Choosing moments to bound the energy of a nine-site piece of the triangular lattice in the attractive Hubbard model

The sites, with one orbital each, lie on a triangular grid:

 1   2   3   4
   5       6
     7   8
       9

The 12 nearest-neighbour bonds are 1–2–3–4, 7–8–9, 1–5, 2–5, 3–6, 4–6, 5–7, 6–8 and 7–9. The Hamiltonian is H = −t Σ hᵢⱼ + U Σ nᵢ↑nᵢ↓, where hᵢⱼ = Σσ (c†ᵢσ cⱼσ + h.c.) hops along a bond. Here t = 1 and U = −4, so energies are in units of t.

E₀ is the lowest energy of this finite lattice model with nine electrons. Which of 12 families of constraints raise a lower bound on it most?

Bounds are rounded outwards (lower ones down, upper ones up). Unless stated otherwise, gaps and percentages come from the printed numbers.

The one-electron levels are −2.732, −1.879 (twice), 0.347 (twice), 0.732, 1.532 (twice) and 2, so nine free electrons leave an open shell, with three in the two orbitals at 0.347, at a total of −11.94. With the interaction, the best determinant found gives E₀ ≤ −21.769, and a Lanczos vector of spin 1/2 over 15,876 determinants gives E₀ ≤ −23.113. Their difference, 1.344, serves as the correlation energy.

A ground state chosen with total Sᶻ = ½ makes the matrix ⟨A†B⟩ positive semidefinite for A, B in any list of operators, and has ⟨A†(Σnᵢ − 9)⟩ = ⟨A†(Sᶻ − ½)⟩ = 0, so the least ⟨H⟩ under these conditions is a lower bound. The first list has 1, cᵢσ, nᵢ, nᵢ↑nᵢ↓, cᵢ↑cᵢ↓, the spins Sᵢ and their adjoints. Averaging over the six permutations of the sites that preserve H leaves 98 unknown moments, and the bound is −27.940, which up to rounding is the free value plus U for four pairs. No state has the optimal moments found. They make site 2 empty, single and double with probabilities p₀ = 0.424, p₁ = 0.111 and p₂ = 0.465, for which Cauchy–Schwarz limits √(⟨h₁₂⟩² + ⟨h₂₃⟩² + ⟨h₂₅⟩²) to √(8p₁)(√p₀ + √p₂) = 1.26, yet they have √(1.104² + 1.191² + 0.580²) = 1.72.

At site 2 the equations of motion are
  [c₂↑, H] = −c₁↑ − c₃↑ − c₅↑ − 4n₂↓c₂↑,
  [n₂↓c₂↑, H] = −4n₂↓c₂↑ − (n₂↓c₁↑ − S⁻₂c₁↓ + c†₁↓c₂↑c₂↓) − (n₂↓c₃↑ − S⁻₂c₃↓ + c†₃↓c₂↑c₂↓) − (n₂↓c₅↑ − S⁻₂c₅↓ + c†₅↓c₂↑c₂↓).
They suggest some of these 12 candidates, each taken together with adjoints, spin-rotated images and i ↔ j:
- Hubbard operators: nᵢ↓cᵢ↑ on the 9 sites
- hops: Σσ c†ᵢσ cⱼσ on the 12 bonds
- spin-flip hops: c†ᵢ↑cⱼ↓ on the 12 bonds
- spin-dressed electrons: Sᶻᵢcⱼ↑ + S⁻ᵢcⱼ↓ on the 12 bonds
- charge-dressed electrons: nᵢcⱼ↑ on the 12 bonds
- pair-dressed holes: c†ⱼ↓cᵢ↑cᵢ↓ on the 12 bonds
- spin-3/2 operators: S⁺ᵢcⱼ↓ on the 12 bonds
- spin-dressed Hubbard operators: Sᶻᵢ(nⱼ↓ − ½)cⱼ↑ + S⁻ᵢ(nⱼ↑ − ½)cⱼ↓ on the 12 bonds
- distant charge dressings: nᵢcₖ↑ on the 12 pairs i, k two bonds apart
- distant pair dressings: c†ₖ↓cᵢ↑cᵢ↓ on the 12 pairs i, k two bonds apart
- two-site density matrices: ρ ⪰ 0 on the 12 bonds
- three-site density matrices: ρ ⪰ 0 on the 15 connected triples

Each round tries every candidate left. The table gives the share of the remaining gap that it closes, and the best is kept. A row ends when its family is kept. We stop after six rounds. Figures for sets whose bounds aren't printed use unrounded values.

candidate | round 1 | round 2 | round 3 | round 4 | round 5 | round 6
Hubbard operators | 70%
hops | 28% | 0% | 1% | 0.2% | 0% | 0%
spin-flip hops | 36% | 0% | 4% | 1% | 1% | <0.1%
spin-dressed electrons | 43% | 15% | 10% | 12% | 13%
charge-dressed electrons | 0% | 32% | 16% | 20%
pair-dressed holes | 0% | 22% | 19%
spin-3/2 operators | <0.1% | 0.3% | 6% | 5% | 6% | 5%
spin-dressed Hubbard operators | 5% | 7% | 8% | 4% | 4% | 4%
distant charge dressings | 0% | 9% | 5% | 5% | 9% | 9%
distant pair dressings | 0% | 8% | 7% | 7% | 11% | 10%
two-site density matrices | 32% | 5% | 0% | 0% | 0% | 0%
three-site density matrices | 66% | 42%

round | added | moments | largest block | seconds for the kept set | E₀ ≥ | gap/correlation energy
1 | Hubbard operators | 138 | 14 | 0.08 | −24.547 | 107%
2 | three-site density matrices | 564 | 14 | 0.6 | −23.944 | 62%
3 | pair-dressed holes | 700 | 22 | 0.7 | −23.788 | 50%
4 | charge-dressed electrons | 956 | 34 | 1.5 | −23.654 | 40%
5 | spin-dressed electrons | 1332 | 46 | 3.2 | −23.584 | 35%
6 | distant pair dressings | 1871 | 58 | 6.2 | −23.536 | 31%

The charge-dressed electrons work together with the Hubbard operators: they raise the bound by under 0.001 in round 1, but by 0.459 in round 2. Once the Hubbard operators are in, the gain from three-site density matrices falls from 3.209 to 0.603. Leaving one family out of the final set multiplies its gap by 2.0 (Hubbard operators), 1.13 (three-site density matrices), 1.31 (pair-dressed holes), 1.30 (charge-dressed electrons), 1.14 (spin-dressed electrons) and 1.11 (distant pair dressings).

Here are some uncertified moments of the optima found, beside the symmetry-averaged trial state's. Spin correlations are left out where the energy needn't fix them yet.

moment | round 1 | round 2 | round 6 | trial state
⟨n₁⟩ | 1.032 | 0.875 | 0.912 | 0.910
⟨n₂⟩ | 0.984 | 1.063 | 1.044 | 1.045
⟨n₁↑n₁↓⟩ | 0.428 | 0.330 | 0.346 | 0.338
⟨n₂↑n₂↓⟩ | 0.367 | 0.392 | 0.382 | 0.374
⟨h₁₂⟩ | 0.913 | 0.891 | 0.876 | 0.889
⟨h₂₃⟩ | 0.949 | 1.066 | 1.002 | 0.969
⟨h₂₅⟩ | 0.760 | 0.675 | 0.653 | 0.613
⟨S₁·S₂⟩ | – | −0.050 | −0.049 | −0.051
⟨S₂·S₃⟩ | – | −0.065 | −0.055 | −0.054
⟨S₂·S₅⟩ | – | −0.037 | −0.031 | −0.027

The mean occupations per one-electron orbital, each rounded on its own, are:

level | round 1 | round 2 | round 6 | trial state
−2.732 | 1.961 | 1.920 | 1.900 | 1.899
−1.879 | 1.913 | 1.909 | 1.871 | 1.859
0.347 | 1.040 | 1.254 | 1.228 | 1.180
0.732 | 0.678 | 0.255 | 0.364 | 0.455
1.532 | 0.194 | 0.222 | 0.206 | 0.204
2.000 | 0.067 | 0.056 | 0.127 | 0.160

With the multipliers checked in interval arithmetic, the families kept give −23.536 ≤ E₀ ≤ −23.113. For other values of U, here is the bracket with the first list and Hubbard operators, and the share of it that one more family closes.

U | −8 | −2 | 1 | 2 | 4 | 8 | 16
E₀ ≤ | −37.174 | −17.004 | −9.867 | −8.118 | −5.574 | −3.139 | −1.621
E₀ ≥ | −39.093 | −17.823 | −10.280 | −9.009 | −7.075 | −4.705 | −2.646
hops | 0% | 0% | 0% | 0% | 0% | 0% | 0%
spin-flip hops | 0% | 0% | 0% | 0% | 0% | 0% | 0%
spin-dressed electrons | 12% | 22% | 57% | 59% | 61% | 68% | 74%
charge-dressed electrons | 31% | 32% | 20% | 18% | 16% | 14% | 8%
pair-dressed holes | 25% | 20% | 11% | 9% | 9% | 7% | 4%
spin-3/2 operators | 0.3% | 0.2% | 0.3% | 0.2% | 1% | 1% | 0.4%
spin-dressed Hubbard operators | 5% | 9% | 8% | 11% | 18% | 37% | 67%
distant charge dressings | 9% | 12% | 9% | 4% | 2% | 1% | 0.1%
distant pair dressings | 7% | 10% | 6% | 3% | 1% | 0.3% | <0.1%
two-site density matrices | 17% | 1% | 0.2% | 3% | 7% | 9% | 7%
three-site density matrices | 54% | 34% | 30% | 37% | 40% | 42% | 43%